A Delsarte–Yudin test of a set of 12 × 12 product states as a ground state of 1/(r² + 2) on ℂP⁸

N = 144 pure states of a system with 9 levels act as classical particles. Unit vectors x and y have the distance r = √(1 − |⟨x,y⟩|²). The energy E sums 1/(r² + 2) over all 10296 pairs, and E₀ is its minimum. The candidate is the products of one each of a qutrit's 12 stabilizer states and a qutrit's 12 stabilizer states.

Bounds are rounded outwards (lower ones down, upper ones up). Unlike other decimals, differences from a bound (also as percentages) use its printed value.

Squared overlaps multiply. Within the factors they are 1 (×1), 1/3 (×9), 0 (×2); 1 (×1), 1/3 (×9), 0 (×2).

With t = |⟨x,y⟩|², a pair has f(t) = 1/(3 − t). The zonal polynomials of ℂP⁸ are P₁ = (9t − 1)/8, P₂ = (55t² − 20t + 1)/36, P₃ = (286t³ − 198t² + 33t − 1)/120, P₄ = (1365t⁴ − 1456t³ + 468t² − 48t + 1)/330, … Decimals are calculated from unrounded values, and then rounded.
t | partners n | f | P₁ | P₂ | P₃ | P₄
0 | 44 | 1/3 | −1/8 | 1/36 | −1/120 | 1/330
1/9 | 81 | 9/26 | 0 | −11/729 | 56/10935 | −377/360855
1/3 | 18 | 3/8 | 1/4 | 1/81 | −19/1620 | −1/4455
So E/N = ½ Σ n f = 7715/312. The candidate's structure factors S_k = 1 + Σ n P_k are S₁ = 0, S₂ = 11/9, S₃ = 113/135, S₄ = 4654/4455, so it's a 1-design. Any configuration's S_k are sums of squares, and for h = Σ c_k P_k,
2E/N = 144c₀ − h(1) + Σ n (f − h) + Σ_(k≥1) c_k S_k.
A bound needs h ≤ f and c₁, c₂, … ≥ 0.

Interpolating f at its own 0, 1/9, 1/9, 1/3, 1/3 gives Newton coefficients 1/3, 3/26, 27/676, 81/5408, 243/43264, and h = 337381/973440 + 0.1124709 P₁ + (64773/2082080) P₂ + (81/10816) P₃ + (2673/1968512) P₄. It proves E₀/N ≥ 24.7047, and misses the candidate by (c₂S₂ + c₃S₃ + c₄S₄)/2 ≈ 0.0229.

In an ideal 2-design, the 143 partners would have Σt = 15, Σt² = 11/5. Radau quadrature puts them at 0 and the root of 75t − 11, with weights 40.73, 102.27. The divided differences of f at 0, 11/75, 11/75 are
order 0: 1/3, 75/214, 75/214
order 1: 25/214, 5625/45796
order 2: 1875/45796
Newton's products expand as
t = 1/9 + (8/9) P₁
t(t − 11/75) = 4/675 + (1432/7425) P₁ + (36/55) P₂
So h = 71419/206082 + 0.1117384 P₁ + (3375/125939) P₂. The slack f − h = (1875/45796)t(t − 11/75)²/(3 − t) is nonnegative on [0, 1). Hence E₀/N ≥ (144c₀ − h(1))/2 = (144 × 71419/206082 − 33323/68694)/2, and
24.7095 ≤ E₀/N ≤ 24.7276.

These bounds differ by 0.0181, which is 34% of the 0.0534 saved over random positions. Of the slack, 0.4% comes from t = 1/9, 8.9% from t = 1/3 and 90.7% from S₂. The candidate is not a ground state: numerical descent reaches a verified E/N ≤ 24.7098, which is below the candidate's E/N by 0.0178, or 98% of the gap. So 24.7095 ≤ E₀/N ≤ 24.7098.

Lower degrees give 24.696 (degree 1, contacts at 0.105).